Certified correlations of a spin-(½, 1, ½, ½) Heisenberg strip with four sites, one triangle, one square and one pendant spin per cell

Each cell n ∈ ℤ has spins aₙ, bₙ, cₙ and dₙ of lengths ½, 1, ½ and ½ (ħ = 1), and

H = Σₙ [aₙ·bₙ + aₙ·dₙ + dₙ·aₙ₊₁ + aₙ·aₙ₊₁ + bₙ·cₙ + bₙ·bₙ₊₁].

Bound the mean of O = bₙ·bₙ₊₁, averaged over n, in every ground state, and then other correlations.

Bounds, including those on probabilities, are rounded outwards (lower ones down, upper ones up). Widths and probabilities come from the printed bounds.

The spectrum of O runs from −2 to 1. A matrix-product state of bond dimension χ = 48 has energy at most U = −3.0774 per cell. A ground state of H is a trial state for H + tΣₙO, so if that operator's energy is at least L(t), then t⟨O⟩ ≥ L(t) − U.

For t = −1, that operator is the sum of the translates of

K = 0.5 a₁·b₁ + 0.5 a₂·b₂ + a₁·d₁ + d₁·a₂ + a₁·a₂ + b₁·c₁.

The lowest sectors of K begin at −2.355 for total spin 0, −2.4873 for 1 and −1.871 for 2. So ⟨O⟩ ≤ (−2.488 + 3.0774)/(−1) ≤ −0.589.

Averaged over translations, any state's density matrix on the consecutive sites b₁, c₁, d₁, a₂, b₂, c₂, d₂, a₃, b₃ (written b₁…b₃) has equal marginals on its first and last five spins. Minimizing the energy over all such matrices, at round values of t picked with hindsight from the optimization below, gives:

t | L(t) | ⟨O⟩
−1 | −2.359 | ≤ −0.718
−0.5 | −2.696 | ≤ −0.762
−0.2 | −3.0297 | ≤ −0.238
2 | −5.973 | ≥ −1.448
5 | −10.257 | ≥ −1.436
10 | −17.565 | ≥ −1.449

With t optimized for each side, and shown rounded, the interval closes as follows. A longer cluster gave a lower L(0) and is left out. Each row rests on separate certificates, which are not printed. Widths are fractions of the operator's spectral range.

best cluster tried of each length, by L(0) | L(0) | best t (lower, upper) | ⟨O⟩ | width | time
a₁…b₂ | −3.642 | 6.5, −0.858 | −1.977 to −0.652 | 44% | 0.1 s
a₁…c₂ | −3.584 | 5.52, −0.818 | −1.973 to −0.664 | 44% | 0.2 s
a₁…d₂ | −3.568 | 5.4, −0.8607 | −1.973 to −0.706 | 42% | 0.3 s
b₁…b₃ | −3.273 | 3.984, −0.655 | −1.435 to −0.802 | 21% | 1 s

Without any U, b₁…b₃ allows −1.501 to 1; with U = −2.335 (χ = 1), −1.500 to 0.023; with U = −2.81 (χ = 2), −1.476 to −0.459; with U = −2.994 (χ = 4), −1.452 to −0.681; with U = −3.044 (χ = 8), −1.443 to −0.752.

The same method bounds other means. The last two columns, from the density matrix that gives L(0) and from the trial state, are uncertified.

operator | spectral range | proved on b₁…b₃ | width | at L(0) | trial state
aₙ·bₙ | 1.5 | −0.863 to −0.195 | 45% | −0.560 | −0.560
aₙ·dₙ | 1 | −0.724 to 0.25 | 97% | −0.216 | −0.213
aₙ·aₙ₊₁ | 1 | −0.716 to 0.197 | 91% | −0.362 | −0.176
bₙ·cₙ | 1.5 | −0.989 to −0.446 | 36% | −0.805 | −0.789
bₙ·bₙ₊₁ | 3 | −1.435 to −0.802 | 21% | −1.239 | −1.126
cₙ·dₙ | 1 | −0.593 to 0.25 | 84% | −0.085 | −0.041
aₙ·cₙ | 1 | 0.001 to 0.25 | 25% | 0.206 | 0.211
bₙ·dₙ | 1.5 | −0.703 to 0.5 | 80% | 0.111 | 0.036
cₙ·aₙ₊₁ | 1 | −0.446 to 0.053 | 50% | −0.198 | −0.173

These averages over n have consequences. The spins aₙ and bₙ add up to ½ with mean probability 46.3 to 90.9%. The spins bₙ and cₙ add up to ½ with mean probability 63.0 to 99.3%. The signs of ⟨aₙ·dₙ⟩, ⟨aₙ·aₙ₊₁⟩, ⟨cₙ·dₙ⟩, ⟨bₙ·dₙ⟩ and ⟨cₙ·aₙ₊₁⟩ stay open.